Temple and Lehmann bounds for the Gaussian well in the s wave

In the continuum in three dimensions, H = −∇² + V(r) (ħ = 1, mass ½), with V(r) = −150e^(−r²). Bound the lowest level E with ℓ = 0, using N-term polynomials in r times r e^(−4r) or in r² times r e^(−6r²) as reduced radial functions. Errors are relative to the binding energy.

Bounds are rounded outwards (lower ones down, upper ones up), and Temple's parameter ρ is rounded down. Errors and the gap come from the printed numbers; errors marked "under" are worst cases, rounded up.

Temple's bound, E ≥ ⟨H⟩ − σ²/(ρ − ⟨H⟩) with σ² = ⟨H²⟩ − ⟨H⟩², follows from (H − E)(H − ρ) ≥ 0. It needs a ρ above ⟨H⟩ and no higher than the rest of this sector's spectrum. Interval arithmetic shows V ≥ −7.45 − 146.1075 sech²(1.1r). That Pöschl–Teller potential, a constant plus α²s(s − 1)/sinh²(αr) − α²b(b + 1) sech²(αr) with α = 1.1, s = 1 and b = 10.5, adds −α²(b − s − 2n)² to that constant for n nodes. It therefore has its second level at −7.45 − (1.1·7.5)² ≈ −75.51, so take ρ = −76. For reference, node counting gives −115.166412 < E < −115.166411. The tables give the N-term Ritz upper bound, that state's variance and Temple bound, and Lehmann's lower bound. Brackets give errors from the middle of the node count's interval.

For u = r e^(−4r), Hu/u = 8/r − 16 − 150e^(−r²). ⟨1/r⟩ = 4 and ⟨e^(−r²)⟩ ≈ 0.8468567, so ⟨H⟩ ≈ −111.0285. The square is 64/r² − 256/r + 256 − 2400e^(−r²)/r + 4800e^(−r²) + 22500e^(−2r²), so ⟨H²⟩ ≈ 2048.0 − 1024.0 + 256.0 − 8816.4 + 4064.9 + 16625.2 ≈ 13153.7 and σ² ≈ 826.4. Temple subtracts 826.4/35.03 ≈ 23.59.
With u normalized and ru added, the matrices of 1, H and H² are S ≈ [[1, 0.375], [0.375, 0.1875]], H ≈ [[−111.029, −40.9094], [−40.9094, −17.9053]] and G ≈ [[13153.7, 4457.27], [4457.27, 1875.25]]. From the unrounded entries, Ritz's equation is λ² + 171.543λ + 6707.57 ≈ 0. Lehmann's bound, the best Temple bound in the span, is the root below ρ of det(G − ρH − λ(H − ρS)), here λ² − 69.2555λ − 23441.0 ≈ 0.
N | Ritz | its σ² | its Temple bound | Lehmann
1 | −111.0 (3.6%) | 826 | −135 (17%) | −135 (17%)
2 | −111.2 (3.4%) | 1040 | −141 (22%) | −122.4 (6.3%)
3 | −113.77 (1.2%) | 173 | −118.4 (2.8%) | −116.09 (0.80%)
4 | −114.94 (0.20%) | 77.2 | −117.0 (1.6%) | −115.75 (0.51%)
6 | −115.05 (0.10%) | 60.4 | −116.6 (1.2%) | −115.32 (0.13%)
8 | −115.1597 (0.0058%) | 4.96 | −115.29 (0.11%) | −115.203 (0.032%)
At N = 8 (1.3 s), the Ritz state's innermost 1% of probability carries 75% of σ², and its outermost 1% carries 10%.

For u = r e^(−6r²), Hu/u = 36 − 144r² − 150e^(−r²). ⟨r²⟩ = 1/8 = 0.125 and ⟨e^(−r²)⟩ = 24√39/169 ≈ 0.88686362, so ⟨H⟩ ≈ −115.029543. The square is 1296 − 10368r² + 20736r⁴ − 10800e^(−r²) + 43200r²e^(−r²) + 22500e^(−2r²), so ⟨H²⟩ ≈ 1296.000 − 1296.000 + 540.000 − 9578.127 + 4420.674 + 17855.102 ≈ 13237.649 and σ² ≈ 5.853. Temple subtracts 5.853/39.03 ≈ 0.1500.
Adding r²u gives S ≈ [[1, 0.125], [0.125, 0.0260417]], H ≈ [[−115.03, −14.5996], [−14.5996, −2.60809]] and G ≈ [[13237.6, 1696.91], [1696.91, 272.845]]. From the unrounded entries, Ritz's equation is λ² + 187.56090λ + 8338.5651 ≈ 0. Lehmann's is λ² + 171.56367λ + 6494.3003 ≈ 0.
N | Ritz | its σ² | its Temple bound | Lehmann
1 | −115.0295 (0.12%) | 5.853 | −115.180 (0.012%) | −115.180 (0.012%)
2 | −115.139 (0.024%) | 2.08 | −115.193 (0.023%) | −115.180 (0.012%)
3 | −115.16549 (0.00080%) | 0.0950 | −115.1680 (0.0014%) | −115.16735 (0.00081%)
4 | −115.16629 (0.00011%) | 0.0163 | −115.16671 (0.00026%) | −115.16666 (0.00022%)
6 | −115.1664105 (under 2×10⁻⁶%) | 0.000198 | −115.1664156 (3.6×10⁻⁶%) | −115.1664151 (3.1×10⁻⁶%)
At N = 6 (70 ms), the Ritz state's innermost 1% of probability carries 2% of σ², and its outermost 1% carries 71%. The node count's ρ = −74.2 would take Lehmann's bound to −115.1664147 (2.8×10⁻⁶%).

With ρ = −76, the tables give at best −115.1664151 ≤ E ≤ −115.1664105, a gap of 4.0×10⁻⁶%.